The best order of 7 unequal line charges in a linear harmonic trap

7 classical particles move on the x axis: 5 of kind A (charge q = 1, trap energy 0.5x²) and 2 of kind B (charge q = 3, trap energy 1.5x²). A pair at distance r adds −qq′ ln r. Find the order in the ground state, and enclose its energy E₀.

Bounds, including the cost of other orders, are rounded outwards (lower ones down, upper ones up), and the closest rival's energy down and its slack up. Percentages come from the printed bounds.

Clusters first. Write each trap energy as kx²/2. The k total 11, so Lagrange's identity bounds the trap energy below by Σ_pairs kk′r²/22, and each pair can be minimized alone.
pair | number | energy | best r | minimum
AA | 10 | (1/22)r² − ln r | 3.317 | −0.6989
AB | 10 | (3/22)r² − 3 ln r | 3.317 | −2.0968
BB | 1 | (9/22)r² − 9 ln r | 3.317 | −6.2905
So E₀ ≥ −34.25. The sum of a triple's three such pair energies has the minimum (certified as below) AAA −1.750 (×10), ABA −4.337 (×20), ABB −9.190 (×5). Each pair lies in 5 triples, and dividing the total by 5 gives E₀ ≥ −30.04. The 35 clusters of 4, divided by 10, give −26.93. The 21 clusters of 5, divided by 10, give −24.65.

In a fixed order each pair energy is convex in x′ − x, so it lies above its tangent at trial positions, a constant force qq′/r. The particles then decouple. With G the net force on one from the others, minimizing kx²/2 − Gx gives E ≥ E_trial − Σ (kx − G)²/(2k) for that whole order. Take AAABBAA at −3.6, −2.69, −1.88, −0.59, 1.25, 2.62, 3.56. For each later particle, a row gives the distance, the pair energy and the force on that particle.
A₁ | 0.91, 0.09431, 1.099 | 1.72, −0.54232, 0.581 | 3.01, −3.30582, 0.997 | 4.85, −4.73694, 0.619 | 6.22, −1.82777, 0.161 | 7.16, −1.96851, 0.14
A₂ | 0.81, 0.21072, 1.235 | 2.1, −2.22581, 1.429 | 3.94, −4.11354, 0.761 | 5.31, −1.66959, 0.188 | 6.25, −1.83258, 0.16
A₃ | 1.29, −0.76393, 2.326 | 3.13, −3.4231, 0.958 | 4.5, −1.50408, 0.222 | 5.44, −1.69378, 0.184
B₄ | 1.84, −5.48789, 4.891 | 3.21, −3.49881, 0.935 | 4.15, −4.26933, 0.723
B₅ | 1.37, −0.94443, 2.19 | 2.31, −2.51174, 1.299
A₆ | 0.94, 0.06188, 1.064
particle | G | kx | slack
A₁ | −3.597 | −3.6 | 4.5×10⁻⁶
A₂ | −2.674 | −2.69 | 0.00013
A₃ | −1.874 | −1.88 | 1.8×10⁻⁵
B₄ | −1.797 | −1.77 | 0.00012
B₅ | 3.74 | 3.75 | 1.7×10⁻⁵
A₆ | 2.632 | 2.62 | 7.2×10⁻⁵
A₇ | 3.57 | 3.56 | 5.0×10⁻⁵
The rows' pair energies sum to −12.28705 − 9.6308 − 7.38489 − 13.25603 − 3.45617 + 0.06188, and the trap adds 24.50015. The minimum for AAABBAA is therefore in [−21.45333, −21.45291].

trial for AAABBAA | lower | upper | gap/(Σ_pairs qq′)
equal spacing 1.2 from −3.8, matched to the equilibrium | −27.3 | −19.5 | 16%
equilibrium rounded to 0.1 | −21.481 | −21.440 | 0.084%
equilibrium rounded to 0.01 | −21.45333 | −21.45291 | 0.00086%
equilibrium rounded to 0.001 | −21.4530443 | −21.4530381 | 1.3×10⁻⁵%
Here Σ_pairs qq′ = 49. Measured from the final upper bound, the cluster bounds leave 26%, 18%, 11% and 6.5%.

The closest rival, AABABAA, taken at −3.57, −2.63, −1.27, 0, 1.27, 2.63, 3.57, has the unbalanced forces 0.001, −0.013, 0.026, 0, −0.026, 0.013, −0.001, so it can't go below its energy less its slack, −21.4231 − 0.0004 = −21.4235. Certifying all 12 orders (up to reflection) at their equilibria, in interval arithmetic, took 0.02 s.
rank | order | spacings | E, at least
1 | AAABBAA | 0.91, 0.81, 1.29, 1.84, 1.37, 0.94 | −21.4530398
2 | AABABAA | 0.94, 1.36, 1.27, 1.27, 1.36, 0.94 | −21.4232
3 | AAABABA | 0.91, 0.81, 1.28, 1.26, 1.30, 1.55 | −21.338
4 | AAAABBA | 0.90, 0.78, 0.75, 1.24, 1.88, 1.56 | −21.306
5 | AABAABA | 0.94, 1.36, 1.24, 0.74, 1.27, 1.55 | −21.271
6 | ABAAABA | 1.54, 1.26, 0.71, 0.71, 1.26, 1.54 | −21.106
7 | AAAABAB | 0.90, 0.78, 0.74, 1.23, 1.28, 1.37 | −21.039
8 | AAABAAB | 0.91, 0.80, 1.27, 1.23, 0.75, 1.34 | −21.034
9 | AABAAAB | 0.94, 1.36, 1.22, 0.71, 0.73, 1.32 | −20.954
10 | AAAAABB | 0.90, 0.77, 0.72, 0.72, 1.22, 1.96 | −20.950
11 | ABAAAAB | 1.54, 1.25, 0.71, 0.69, 0.72, 1.32 | −20.784
12 | BAAAAAB | 1.31, 0.72, 0.68, 0.68, 0.72, 1.31 | −20.459
The first equilibrium's energy is at most −21.4530397. So −21.4530398 ≤ E₀ ≤ −21.4530397, and the ground state is AAABBAA. Any inequivalent order costs at least 0.029 more, about 0.059% of Σ_pairs qq′.